Inner projections for two fermions on a ring, with Rydberg-dressed repulsion

Two spin-polarized fermions on a ring have H = ½(p₁² + p₂²) + V, with V = 20/(1 + r⁶) along the chord r, for unit radius. E is the second level with total angular momentum 0.

Bounds are rounded outwards (lower ones down, upper ones up). Gaps come from the printed numbers.

Write the state as f(r) times the free state with momenta −1 and 1. On f, H = 1 + K + V, and means ⟨…⟩ have the weight r²(4 − r²)^(1/2) on [0, 2]. Here Krᵏ = ¼k(k + 4) rᵏ − k(k + 1) rᵏ⁻², so Kr² = −6 + 3r², Kr³ = −12r + (21/4)r³ and Kr⁴ = −20r² + 8r⁴. Its levels are 0, 3, 8, 15, … ⟨Krᵏ⟩ = 0 and ⟨r⟩ = μ = (64/15)/π ≈ 1.358122 give ⟨r²⟩ = 2, ⟨r³⟩ = (16/7)μ, ⟨r⁴⟩ = 5, ⟨r⁵⟩ = (128/21)μ, ⟨r⁶⟩ = 14, ⟨r⁷⟩ = (4096/231)μ, ⟨r⁸⟩ = 42, ⟨r⁹⟩ = (163840/3003)μ, ⟨r¹⁰⟩ = 132, ⟨r¹¹⟩ = (524288/3003)μ, ⟨r¹²⟩ = 429, ⟨r¹³⟩ = (4194304/7293)μ and ⟨r¹⁴⟩ = 1430.

Schwarz's inequality gives V ≥ |g⟩⟨g|/⟨g²/V⟩ for any g. Choosing g = (K − ε)f makes this weaker repulsion solvable: it lifts as many of K's levels above ε as the quadratic form G = ⟨fg⟩ + ⟨g²/V⟩ has negative directions. Try f = 1 − (1/2)r², with Kf = 3 − (3/2)r² and 1/V = (1 + r⁶)/20:
⟨f²⟩ = ⟨1 − r² + (1/4)r⁴⟩ = 1 − 2 + 5/4 = 1/4
⟨(1 + r⁶)f²⟩ = ⟨1 − r² + (1/4)r⁴ + r⁶ − r⁸ + (1/4)r¹⁰⟩ = 21/4.
So G = (21/80)(ε − 3)² − (1/4)(ε − 3), negative from 3.000 to 3.952. Hence E − 1 ≥ 3.952.

At ε = 7.987, one of two levels must be lifted:
f = 1 − 6.348r² + 14.91r³ − 6.639r⁴
g = 30.101 − 178.92r + 164.437476r² − 40.80867r³ − 0.086307r⁴
⟨fg⟩ ≈ −34.79706
⟨g²/V⟩ ≈ 34.79665.
G ≈ −0.00041 < 0, so E − 1 ≥ 7.987. Bazley's projection on 2, 3, 4, 8 and 16 of K's eigenfunctions gives 7.080, 7.657, 7.874, 8.02528 and 8.026187157.

Building f from the first n of 1, r², r³, …, with Rayleigh–Ritz in the same, encloses E − 1. Gaps are relative to V's shift of this level, about 5.03.
n | lower | upper | gap | time
3 | 7.27 | 8.71 | 29% | 20 ms
4 | 7.987 | 8.036 | 0.97% | 20 ms
6 | 8.0195 | 8.0267 | 0.14% | 30 ms
8 | 8.0251 | 8.0263 | 0.024% | 40 ms
12 | 8.026163 | 8.026188 | 0.00050% | 80 ms
16 | 8.02618675 | 8.02618722 | 9.3×10⁻⁶% | 0.15 s
24 | 8.02618720426 | 8.02618720436 | 2.0×10⁻⁹% | 0.30 s
So 9.02618720426 ≤ E ≤ 9.02618720436.